24 + 12 unequal charges on the sphere S² with the logarithmic repulsion −ln r

36 classical particles lie on the unit sphere in ℝ³: 24 of kind A with charge q = 1 and 12 of kind B with charge q = 4. A pair at chord distance r has the energy qq′ times −ln r. Enclose the lowest total energy E₀.

Bounds are rounded outwards (lower ones down, upper ones up). Unless stated otherwise, gaps come from the printed bounds.

With t = x·y = 1 − r²/2, two unit charges have f(t) = −½ ln(2 − 2t). The zonal polynomials of S² are P₁ = t, P₂ = (3t² − 1)/2, P₃ = (5t³ − 3t)/2, P₄ = (35t⁴ − 30t² + 3)/8, … By the addition theorem, Σ_ij z_i z_j P_k(t_ij) ≥ 0 for any weights z.

First take z = q. Then any h = Σ c_k P_k ≤ f with c₁, c₂, … ≥ 0 gives E₀ ≥ [5184c₀ − 216h(1)]/2, as Σq = 72 and Σq² = 216. That is the Delsarte–Yudin problem for M = 24 equal particles. If their low multipoles vanished, a particle's partners would have Σ t^j = M⟨t^j⟩ − 1, with the uniform average ⟨t^j⟩, that is −1, 7, −1, 3.8, −1, 2.4286, … The best h of degree m touches f at the nodes t of their Gauss or Radau rule, with weights w, and proves 108 Σ w f. The table skips some m, and uses the unrounded t and w.
m | t (w) | f(t) | lower bound
1 | −1/23 (23) | −0.3679 | −914
2 | −1 (5.71), 3/11 (17.29) | −0.6931, −0.1873 | −778
3 | −3/5 (11.36), 1/2 (11.64) | −0.5816, 0 | −713.8
4 | −1 (2.5), −1/3 (11.57), 3/5 (8.93) | −0.6931, −0.4904, 0.1116 | −692.5
5 | −0.792 (6.14), −0.076 (9.94), 0.668 (6.91) | −0.6384, −0.3830, 0.2048 | −681.9
7 | −0.891 (3.3), −0.465 (6.62), 0.146 (7.55), 0.710 (5.52) | −0.6651, −0.5375, −0.2679, 0.2728 | −677.47

A single h touches f at the same t for all pairs, whatever their charges. Instead give pairs of the kinds a and b their own h_ab = c_ab + Σ G_k[a, b] P_k ≤ f. If the matrices G_k are positive semidefinite, each multipole term T_k = ½ Σ_ij q_i q_j G_k[a_i, a_j] P_k(t_ij) is nonnegative, and E is a constant plus Σ_pairs qq′(f − h_ab) + Σ T_k. A certificate of degree 4, checked in interval arithmetic, is
h_AA = −0.23016 + 0.6736 P₁ + 0.2985 P₂ + 0.1528 P₃ + 0.0649 P₄
h_AB = −0.23117 + 0.6558 P₁ + 0.2749 P₂ + 0.1238 P₃ + 0.0427 P₄
h_BB = −0.23505 + 0.6385 P₁ + 0.2533 P₂ + 0.1016 P₃ + 0.0287 P₄
The G_k pass an exact positivity test, with determinants 2.0×10⁻⁵, 4.0×10⁻⁵, 0.00020, 3.9×10⁻⁵. The constant is qq′c_ab for each pair, less ½q² Σ_k G_k[a, a] for each particle:
E₀ ≥ 276 × (−0.23016) + 1152 × (−0.23117) + 1056 × (−0.23505) − 12 × 1.1898 − 96 × 1.0221 = −690.444.

Semidefinite programs give the best certificates. The middle columns are the dual optimum's nearest shell with at least 0.05 partners, as t (partners), and are uncertified.
degree | A around A | A around B | B around B | lower bound | seconds
1 | 0.014 (23) | −0.029 (24) | −0.074 (11) | −914 | 0.05
2 | 0.352 (18.27) | 0.292 (17.49) | 0.228 (8.44) | −777 | 0.07
4 | 0.707 (11.28) | 0.622 (7.82) | 0.53 (4.91) | −690.4 | 0.2
7 | 0.862 (6.01) | 0.734 (4.35) | 0.599 (3.92) | −672.59 | 0.2
10 | 0.894 (3.22) | 0.763 (4.98) | 0.593 (3.25) | −670.758 | 0.3
16 | 0.901 (2.57) | 0.777 (4.68) | 0.609 (2.69) | −670.172 | 0.8
24 | 0.902 (2.74) | 0.777 (4.39) | 0.609 (2.88) | −670.167 | 1.4

The best of 800 numerical descents (point group C1) has its nearest pairs in these ranges (up to four in a row).
pairs | t (partners) | energy of all such pairs
A around A | 0.92 to 0.15 (10.58), 0.08 to −1 (12.42) | −51.0078
A around B | 0.79 to 0.76 (3.58), 0.68 to 0.66 (0.17), 0.59 to −0.1 (10.25), −0.17 to −0.88 (9.17) | −296.6689
B around B | 0.64 to 0.58 (3.17), 0.22 to 0.19 (1), −0.04 to −0.27 (3.5), −0.46 to −0.51 (0.67) | −322.3345
So −670.167 ≤ E₀ ≤ −670.011. Relative to the correlation energy (the 190.2 saved over random positions), the gap is 3.9% with a single h of degree 7, and with matrices 128% at degree 1, 56% at 2, 11% at 4, 1.4% at 7, 0.39% at 10, 0.085% at 16 and 0.082% at 24.

From unrounded values, the last gap comes from f − h on AA pairs (24%), f − h on AB pairs (15%), T₈ (10%), T₁₂ (8%) and other terms, each no larger (43% in all). In the degree-24 certificate, the top eigenvectors of G₁, G₂, …, times the charges, weight a B 3.83, 3.51, 3.04, 2.46, 1.79, 1.08, 0.37, −0.3 times as much as an A, against the charge ratio 4.